An electron around a charged core in a spherical shell with a Neumann wall: local-energy bounds

In effective atomic units, H = −½∇² − 1/r acts in the 3D continuum region 1 < r < 3, with ∂ψ/∂r = 0 at r = 1 and ψ = 0 at r = 3. Bound E, the lowest level with ℓ = 2, from both sides. Levels are counted within that sector.

Bounds, including intermediate ones, are rounded outwards (lower ones down, upper ones up). Gaps and shortfalls come from the printed numbers.

Since −1/r ≥ −1, and the lowest level without it is at least 1.74, E ≥ 0.7400.

Put r = 1 + 2x and write the radial function as f(x)/r. On 0 < x < 1,
  Hf = [−(1 + 4x + 4x²)f″ + (16 − 16x)f]/(8 + 32x + 32x²).
The boundary conditions are f′(0) = 2f(0) and f(1) = 0. If f > 0 inside, E lies between the extremes of the local energy e = Hf/f (Barta). For e to stay finite, f needs f″(1) = 0.

For f = a₀ + a₁x + a₂x² + a₃x³ that means 2a₀ − a₁ = 0, a₀ + a₁ + a₂ + a₃ = 0 and a₂ + 3a₃ = 0, so f = 2 + 4x − 9x² + 3x³ = (1 − x)(2 + 6x − 3x²). Then e = (25 + 68x − 36x² + 24x³)/(8 + 56x + 116x² + 48x³ − 48x⁴), which is least at x = 1 and greatest at x = 0, so 0.45 ≤ E ≤ 3.125.

Degree 4 allows:
  f = (1 − x)(1 + 3x + 6x² − 5x³) = 1 + 2x + 3x² − 11x³ + 5x⁴,
  f′ = 2 + 6x − 33x² + 20x³,
  f″ = 6 − 66x + 60x²,
  (8 + 32x + 32x²)·Hf = 10 + 58x + 196x² − 200x³ + 16x⁴ − 80x⁵,
  e = (5 + 34x + 132x² + 32x³ + 40x⁴)/(4 + 28x + 88x² + 124x³ + 16x⁴ − 80x⁵).
Expand both polynomials in x^j(1 − x)^(5 − j):
j | numerator | denominator | ratio
0 | 5 | 4 | 1.250
1 | 59 | 48 | 1.229
2 | 318 | 240 | 1.325
3 | 682 | 596 | 1.144
4 | 661 | 660 | 1.002
5 | 243 | 180 | 1.350
The denominators are positive, so f has no other zero and e is a weighted mean of the ratios. Rows 4 and 5, rounded outwards, prove 1.001 ≤ E ≤ 1.350. Subdivision sharpens that to 1.131 ≤ E ≤ 1.350, with e least near x = 0.59.

Degree 9 does better:
  f = (1 − x)(6 + 18x + 38x² − 29x³ + 17x⁴ − 56x⁵ + 59x⁶ − 27x⁷ + 5x⁸) = 6 + 12x + 20x² − 67x³ + 46x⁴ − 73x⁵ + 115x⁶ − 86x⁷ + 32x⁸ − 5x⁹,
  f′ = 12 + 40x − 201x² + 184x³ − 365x⁴ + 690x⁵ − 602x⁶ + 256x⁷ − 45x⁸,
  f″ = 40 − 402x + 552x² − 1460x³ + 3450x⁴ − 3612x⁵ + 1792x⁶ − 360x⁷,
  (8 + 32x + 32x²)·Hf = 56 + 338x + 1024x² − 532x³ + 1990x⁴ − 6252x⁵ + 1864x⁶ + 4424x⁷ − 3840x⁸ + 848x⁹ + 80x¹⁰,
  e = (28 + 197x + 709x² + 443x³ + 1438x⁴ − 1688x⁵ − 756x⁶ + 1456x⁷ − 464x⁸ − 40x⁹)/(24 + 168x + 536x² + 780x³ + 212x⁴ − 416x⁵ − 388x⁶ − 60x⁷ + 532x⁸ − 352x⁹ + 80x¹⁰).
Expand both polynomials in x^j(1 − x)^(10 − j):
j | numerator | denominator | ratio
0 | 28 | 24 | 1.1667
1 | 477 | 408 | 1.1691
2 | 3742 | 3128 | 1.1963
3 | 16567 | 13996 | 1.1837
4 | 46819 | 39832 | 1.1754
5 | 87825 | 74468 | 1.1794
6 | 108211 | 91740 | 1.1795
7 | 85429 | 72776 | 1.1739
8 | 41565 | 35560 | 1.1689
9 | 11390 | 9672 | 1.1776
10 | 1323 | 1116 | 1.1855
Rows 0 and 2, rounded outwards, prove 1.1666 ≤ E ≤ 1.1963. Subdivision sharpens that to 1.1666 ≤ E ≤ 1.1855, with e least at x = 0.

The next level in the sector is Δ ≈ 2.66 higher. Polynomials fitted to flatten e about a numerical solution's energy, checked exactly, give:
degree | lower | upper | gap/Δ | seconds
5 | 1.11 | 1.26 | 0.056 | 0.007
7 | 1.170 | 1.187 | 0.0064 | 0.01
9 | 1.1770 | 1.1787 | 6.4e-4 | 0.01
11 | 1.17769 | 1.17790 | 7.9e-5 | 0.02
14 | 1.1777914 | 1.1777988 | 2.8e-6 | 0.02
17 | 1.17779491 | 1.17779516 | 9.4e-8 | 0.04

At E ≈ 1.178 the eigenfunction's series begins 1 + 2x + 3.29x² − 11.1x³ + 9.80x⁴ − 26.4x⁵, and f/6 begins 1 + 2x + 3.33x² − 11.2x³ + 7.67x⁴ − 12.2x⁵. The printed f of degree 9 has ⟨r⟩ ≈ 1.857, against 1.857 for the eigenfunction (both uncertified). Its bounds are 0.0071 Δ apart, while its mean energy is only 4.0e-7 Δ above E (from unrounded values). The comparison bound falls short of the best upper bound by 0.16 Δ (potential's minimum).

Local-energy bounds on the lowest level at four values of ℓ:
ℓ | lower | upper
0 | 0.0334 | 0.0335
1 | 0.4407 | 0.4408
2 | 1.1777 | 1.1778
3 | 2.1257 | 2.1258
So E lies above the lowest levels of ℓ = 0 and 1, and below every level of ℓ = 3.